Be³⁺ in a spherical cavity with a harmonic potential: local-energy bounds

In atomic units, H = −½∇² − 4/r + 512r² acts in the 3D continuum region r < 0.25, with ψ = 0 at r = 0.25. Bound E, the lowest level with ℓ = 1, from both sides. Levels are counted within that sector.

Bounds, including intermediate ones, are rounded outwards (lower ones down, upper ones up). Gaps and shortfalls come from the printed numbers.

The term 512r² is at least 0. Removing the wall at r = 0.25 lowers every level, to the Coulomb level n = 1 + 1 = 2, so E ≥ −4²/(2·2²) = −2.000. A share 0.11 of the kinetic energy holds −4/r above its level n = 2, −2/0.11. The other 0.89 sees the empty cavity, whose lowest level exceeds 161.5, so E ≥ 0.89·161.5 − 2/0.11 ≥ 125.5. The tangent 4/r ≤ (11/32)/r² + 128/11 turns the empty cavity's Bessel order 3/2 into 5/4. That function's first positive zero exceeds 4.165, so E ≥ 4.165²/0.125 − 128/11 ≥ 127.1.

Put r = 0.25x and write the radial function as r f(x). On 0 < x < 1,
  Hf = [−8x f″ − 32f′ − (16 − 32x³)f]/x.
The boundary condition is f(1) = 0. If f > 0 inside, E lies between the extremes of the local energy e = Hf/f (Barta). For e to stay finite, f needs f′(0) = −½f(0) (the cusp) and f″(1) = −4f′(1).

For f = a₀ + a₁x + a₂x² + a₃x³ that means a₀ + 2a₁ = 0, a₀ + a₁ + a₂ + a₃ = 0 and 2a₁ + 5a₂ + 9a₃ = 0, so f = 8 − 4x − 11x² + 7x³ = (1 − x)(8 + 4x − 7x²). Then e = (944 + 112x + 256x² + 128x³ − 224x⁴)/(8 + 4x − 7x²), which is least near x = 0.16 and greatest at x = 1, so 114 ≤ E ≤ 243.2.

Degree 4 allows:
  f = (1 − x)(2 + x − 3x² + x³) = 2 − x − 4x² + 4x³ − x⁴,
  f′ = −1 − 8x + 12x² − 4x³,
  f″ = −8 + 24x − 12x²,
  x·Hf = 336x − 512x² + 224x³ − 16x⁴ − 128x⁵ + 128x⁶ − 32x⁷,
  e = (336 − 176x + 48x² + 32x³ − 96x⁴ + 32x⁵)/(2 + x − 3x² + x³).
Expand both polynomials in x^j(1 − x)^(5 − j):
j | numerator | denominator | ratio
0 | 336 | 2 | 168.0
1 | 1504 | 11 | 136.7
2 | 2704 | 21 | 128.8
3 | 2480 | 18 | 137.8
4 | 1088 | 7 | 155.4
5 | 176 | 1 | 176.0
The denominators are positive, so f has no other zero and e is a weighted mean of the ratios. Rows 2 and 5, rounded outwards, prove 128.7 ≤ E ≤ 176.0.

Degree 8 does better:
  f = (1 − x)(142 + 71x − 169x² − 70x³ + 89x⁴ + 53x⁵ − 65x⁶ + 16x⁷) = 142 − 71x − 240x² + 99x³ + 159x⁴ − 36x⁵ − 118x⁶ + 81x⁷ − 16x⁸,
  f′ = −71 − 480x + 297x² + 636x³ − 180x⁴ − 708x⁵ + 567x⁶ − 128x⁷,
  f″ = −480 + 594x + 1908x² − 720x³ − 3540x⁴ + 3402x⁵ − 896x⁶,
  x·Hf = 20336x − 10416x² − 32656x³ + 6704x⁴ + 43872x⁵ − 40304x⁶ + 15056x⁷ − 896x⁸ − 3776x⁹ + 2592x¹⁰ − 512x¹¹,
  e = (20336 + 9920x − 22736x² − 16032x³ + 27840x⁴ − 12464x⁵ + 2592x⁶ + 1696x⁷ − 2080x⁸ + 512x⁹)/(142 + 71x − 169x² − 70x³ + 89x⁴ + 53x⁵ − 65x⁶ + 16x⁷).
Expand both polynomials in x^j(1 − x)^(9 − j):
j | numerator | denominator | ratio
0 | 20336 | 142 | 143.211
1 | 192944 | 1349 | 143.027
2 | 788720 | 5511 | 143.117
3 | 1810800 | 12663 | 142.999
4 | 2572048 | 17988 | 142.987
5 | 2347232 | 16395 | 143.168
6 | 1378480 | 9626 | 143.204
7 | 505008 | 3530 | 143.062
8 | 105472 | 737 | 143.110
9 | 9584 | 67 | 143.045
Rows 4 and 0, rounded outwards, prove 142.986 ≤ E ≤ 143.212. Subdivision sharpens that to 143.044 ≤ E ≤ 143.212, with e least at x = 1.

The next level in the sector is Δ ≈ 308 higher. Polynomials fitted to flatten e about a numerical solution's energy, checked exactly, give:
degree | lower | upper | gap/Δ | seconds
5 | 138.3 | 148.2 | 0.032 | 0.01
7 | 142.89 | 143.28 | 0.0013 | 0.02
9 | 143.0886 | 143.0977 | 3.0e-5 | 0.02
11 | 143.09311 | 143.09327 | 5.2e-7 | 0.02

At E ≈ 143.09 the eigenfunction's series begins 1 − 0.5x − 1.69x² + 0.684x³ + 1.17x⁴ − 0.415x⁵, and f/142 begins 1 − 0.5x − 1.69x² + 0.697x³ + 1.12x⁴ − 0.254x⁵. The printed f of degree 8 has ⟨r⟩ ≈ 0.1439, against 0.1439 for the eigenfunction (both uncertified). Its bounds are 5.5e-4 Δ apart, while its mean energy is only 4.1e-9 Δ above E (from unrounded values). The comparison bounds fall short of the best upper bound by 0.47 Δ (free atom), 0.057 Δ (shared kinetic energy) and 0.052 Δ (inverse-square tangent).

The sector's lowest level of H + g/r is concave in g, with slope ⟨1/r⟩. Local-energy bounds put it above 150.740 at g = 1, above 135.396 at g = −1 and below 143.094 at g = 0. The two chords give 7.646 ≤ ⟨1/r⟩ ≤ 7.698.